The least nuclear charge that holds seven bosons, one of charge −3 and six of charge −4

In the continuum, bosons of unit mass, one of charge −3 and six of charge −4, surround a fixed charge Z: H = Σ (pᵢ²/2 − Zqᵢ/rᵢ) + Σ qᵢqⱼ/rᵢⱼ, with qᵢ their charges' magnitudes. Bound Z*, the infimum of the Z at which the bottom E of its spectrum is an eigenvalue.

Bounds are rounded outwards (lower ones down, upper ones up). Gaps come from the printed bounds.

1. Lieb's argument. Let ψ be a normalizable ground state, and take the inner product of (H − E)ψ = 0 with rᵢψ, the weight being cut off far away if need be. The Hamiltonian without particle i is at least E, and the kinetic term is positive, as rp² + p²r > 0 by Hardy's inequality. So Σⱼ qᵢqⱼ⟨rᵢ/rᵢⱼ⟩ < Zqᵢ. Summed over any group, with rᵢ + rⱼ ≥ rᵢⱼ, this gives (Σq)² − Σq² < 2ZΣq. Taking in more and more of the particles:
Charge −4: Z > (24² − 6·16)/48 = 10
All particles: Z > (27² − (9 + 6·16))/54 = 104/9 ≥ 11.55

2. Adding the last particle. Multiply a lowest state of the others by e^(−ζr), whose normalized density has a potential nowhere above ζ. Symmetry needn't be imposed, as the lowest energy is always bosonic. The energy changes by at most ζ²/2 − 3(Z − 24)ζ for a charge −3 and ζ²/2 − 4(Z − 23)ζ for a charge −4. For Z > 24 each can be negative, so E lies below every threshold, and is an eigenvalue by the HVZ theorem.

Result: 11.55 ≤ Z* ≤ 24. Relative to the charge that makes it neutral, 27, the gaps are 51.9% (charge −4) and 46.1% (all particles).

At Z = 28, the best ζ in step 2 shows that removal costs I ≥ 12²/2 for a charge −3 and 20²/2 for a charge −4. The Hamiltonian without particle i is then at least E + Iᵢ, and step 1 sharpens to Σ Iᵢ⟨rᵢ⟩ < ZΣq − Σ qᵢqⱼ, over pairs. That gives 72⟨r⟩₃ + 1200⟨r⟩₄ < 28·27 − 312 = 444, where the subscript is q. So the mean radii are below 6.17 and 0.37.

Second case. Bosons of unit mass, two of charge −3 and one of charge −4, surround a fixed charge Z: H = Σ (pᵢ²/2 − Zqᵢ/rᵢ) + Σ qᵢqⱼ/rᵢⱼ, with qᵢ their charges' magnitudes.

1. Lieb's argument.
All particles: Z > (10² − (2·9 + 16))/20 = 3.3

2. Adding the last particle. The energy changes by at most ζ²/2 − 3(Z − 7)ζ for a charge −3 and ζ²/2 − 4(Z − 6)ζ for a charge −4. For Z > 7 each can be negative, so E lies below every threshold, and is an eigenvalue by the HVZ theorem.

Result: 3.3 ≤ Z* ≤ 7. The gap is 37.0% of the charge that makes it neutral, 10.

At Z = 11, the best ζ in step 2 shows that removal costs I ≥ 12²/2 for a charge −3 and 20²/2 for a charge −4. That gives 144⟨r⟩₃ + 200⟨r⟩₄ < 11·10 − 33 = 77, where the subscript is q. So the mean radii are below 0.535 and 0.385.

Third case. Bosons of unit mass, three of charge −3 and three of charge −4, surround a fixed charge Z: H = Σ (pᵢ²/2 − Zqᵢ/rᵢ) + Σ qᵢqⱼ/rᵢⱼ, with qᵢ their charges' magnitudes.

1. Lieb's argument.
Charge −4: Z > (12² − 3·16)/24 = 4
All particles: Z > (21² − (3·9 + 3·16))/42 = 61/7 ≥ 8.71

2. Adding the last particle. The energy changes by at most ζ²/2 − 3(Z − 18)ζ for a charge −3 and ζ²/2 − 4(Z − 17)ζ for a charge −4. For Z > 18 each can be negative, so E lies below every threshold, and is an eigenvalue by the HVZ theorem.

Result: 8.71 ≤ Z* ≤ 18. Relative to the charge that makes it neutral, 21, the gaps are 66.7% (charge −4) and 44.2% (all particles).

At Z = 22, the best ζ in step 2 shows that removal costs I ≥ 12²/2 for a charge −3 and 20²/2 for a charge −4. That gives 216⟨r⟩₃ + 600⟨r⟩₄ < 22·21 − 183 = 279, where the subscript is q. So the mean radii are below 1.30 and 0.465.